Confining the equilibrium size of ¹Σg⁺ in two electrons on four charges 3/4 (line with spacings R, 2R/3 and R)

Two electrons move in the continuum around fixed point charges: X(1), X(2), X(3) and X(4) lie on a line in that order, with spacings R, 2R/3 and R. In atomic units Ĥ = h₁ + h₂ + 1/r₁₂ + C/R, with h = −∇²/2 − (3/4)/r_X(1) − (3/4)/r_X(2) − (3/4)/r_X(3) − (3/4)/r_X(4). Here C/R is the centres' exact repulsion, so C is (9/16)/0.6667 + 2·(9/16)/1 + 2·(9/16)/1.6667 + (9/16)/2.6667 ≈ 2.855. The point group is D∞h, of whose rotations about the z axis only multiples of 45° are used to sort the states. E(R) is the lowest level in ¹Σg⁺ (totally symmetric). Where is its minimum, with the shape held fixed?

Bounds are rounded outwards (lower ones down, upper ones up), C is rounded down in the bound for small R, and each chord's constant term comes from its rounded slope. Gaps and percentages come from the printed numbers, and the gaps are rounded up.

At each size, h is replaced by certified lower bounds on its levels, and 1/r₁₂ by the smaller (Q r₁₂ Q)⁻¹ on a set Q of orbital pairs. That is Bazley's lower bound on E, and it also gives a ρ below the next level. A normalized ψ of K correlated Gaussians gives the upper bound λ, with residual r = (Ĥ − λ)ψ. For a shift c that makes Ĥ + c positive, (Ĥ − E)(Ĥ − ρ)/(Ĥ + c) ≥ 0. This weighted form of Temple's inequality puts E within the gap μ(ρ + c)/(ρ − λ) of λ, for a certified μ ≥ ⟨r|(Ĥ + c)⁻¹|r⟩, rounded up far enough to cover the rounding of λ. An uncertified scan with a small basis locates the well and guides the choice of sizes. At R = 2.1, where ρ = −0.428 and c = 2.761:

K | λ | weighted gap
8 | −0.8287 | 0.0132·2.333/0.4007 ≤ 0.0769
16 | −0.8343 | 0.00304·2.333/0.4063 ≤ 0.0175
32 | −0.83537 | 0.000538·2.333/0.40737 ≤ 0.00309
64 | −0.835561 | 6.35×10⁻⁵·2.333/0.407561 ≤ 0.000364
128 | −0.8355842 | 5.28×10⁻⁶·2.333/0.4075842 ≤ 0.0000303
256 | −0.83558600 | 5.81×10⁻⁷·2.333/0.40758600 ≤ 0.00000333

The well's lowest upper bound is U = −0.83558600, at R = 2.1. Other sizes, each with its own c, can do with fewer Gaussians where they lie well above that:

R | Bazley | ρ | K | λ | weighted gap | best lower bound L | seconds
1.1 | −0.6353 | 0.237 | 16 | −0.6077 | 0.00258·3.542/0.8447 ≤ 0.0109 | −0.6186 | 6.0
1.78 | −0.8415 | −0.304 | 64 | −0.824927 | 5.14×10⁻⁵·2.593/0.520927 ≤ 0.000256 | −0.825183 | 10
2.01 | −0.8492 | −0.395 | 128 | −0.8349070 | 4.74×10⁻⁶·2.405/0.4399070 ≤ 0.0000260 | −0.8349330 | 21
2.075 | −0.8507 | −0.421 | 256 | −0.83553894 | 5.46×10⁻⁷·2.364/0.41453894 ≤ 0.00000312 | −0.83554206 | 72
2.091 | −0.8505 | −0.425 | 256 | −0.83558076 | 5.73×10⁻⁷·2.35/0.41058076 ≤ 0.00000328 | −0.83558404 | 69
2.1 | −0.8505 | −0.428 | 256 | −0.83558600 | 5.81×10⁻⁷·2.333/0.40758600 ≤ 0.00000333 | −0.83558933 | 66
2.108 | −0.8520 | −0.436 | 256 | −0.83557993 | 5.17×10⁻⁷·2.33/0.39957993 ≤ 0.00000302 | −0.83558295 | 62
2.128 | −0.8515 | −0.442 | 256 | −0.83552167 | 6.15×10⁻⁷·2.317/0.39352167 ≤ 0.00000363 | −0.83552530 | 66
2.21 | −0.8477 | −0.455 | 128 | −0.8346928 | 5.12×10⁻⁶·2.274/0.3796928 ≤ 0.0000307 | −0.8347235 | 20
2.55 | −0.8345 | −0.522 | 64 | −0.824032 | 8.21×10⁻⁵·1.869/0.302032 ≤ 0.000509 | −0.824541 | 9.9
4 | −0.7505 | −0.616 | 16 | −0.7423 | 0.00491·1.581/0.1263 ≤ 0.0615 | −0.7505 | 7.5
8.5 | −0.6159 | −0.603 | 8 | −0.603 | no bound | −0.6159 | 6.1
18 | −0.5824 | −0.581 | 8 | −0.5789 | no bound | −0.5824 | 14

Scaling lengths by R turns R²Ĥ into a kinetic energy plus R times a fixed potential, so R²E is concave and lies above its chords. Between sizes a and b, R²(E − U) is therefore at least its own chord less |U|(R − a)(b − R). Give each size with L > U the reach w = R√((L − U)/|U|), rounded down. By Cauchy–Schwarz, E stays above U between two sizes whose reaches add up to more than the step between them:

R | L − U | w | w + next w, against the step
1.1 | 0.21698600 | 0.56 | 0.758 > 0.68
1.78 | 0.01040300 | 0.198 | 0.2541 > 0.23
2.01 | 0.00065300 | 0.0561 | 0.0711 > 0.065
2.075 | 0.00004394 | 0.015 | 0.0182 > 0.016
2.091 | 0.00000196 | 0.0032 | —
2.1 | −0.00000333 | no reach | —
2.108 | 0.00000305 | 0.00402 | 0.02212 > 0.02
2.128 | 0.00006070 | 0.0181 | 0.0891 > 0.082
2.21 | 0.00086250 | 0.071 | 0.364 > 0.34
2.55 | 0.01104500 | 0.293 | 1.563 > 1.45
4 | 0.08508600 | 1.27 | 5.62 > 4.5
8.5 | 0.21968600 | 4.35 | 14.25 > 9.5
18 | 0.25318600 | 9.9 | —

For small R, uniting the centres and dropping the electrons' repulsion (1s², charge 3) gives E ≥ −9 + 2.8546/R, which is at least 0.51 up to R = 0.3. Its reach there is 0.38, and 0.94 > 0.8 joins it to R = 1.1. For large R, the lowest level of h is above −0.4110 at R = 18 and never falls on stretching (Lieb and Simon), so from there on E ≥ −0.8220 > U. Over all R, then, E is lowest between R = 2.091 and 2.108 (±0.40%). The chords there, rounded down to R²E ≥ 3.67455317 − 3.50452482R and 3.69154482 − 3.51261608R, keep E above −0.8355910 and −0.8355900, so that minimum is in [−0.8355910, −0.83558600]. The minimum is between 0.27308600 and 0.2730910 below separated centres with one 1s electron on a charge 3/4 and one 1s electron on another charge 3/4 (−9/32 − 9/32 = −0.5625), a depth known to ±0.00092%. Other ways of breaking up, or of changing shape, may lie lower. Bazley's bounds alone first exceed U at R = 1.1 and 2.55, going outwards.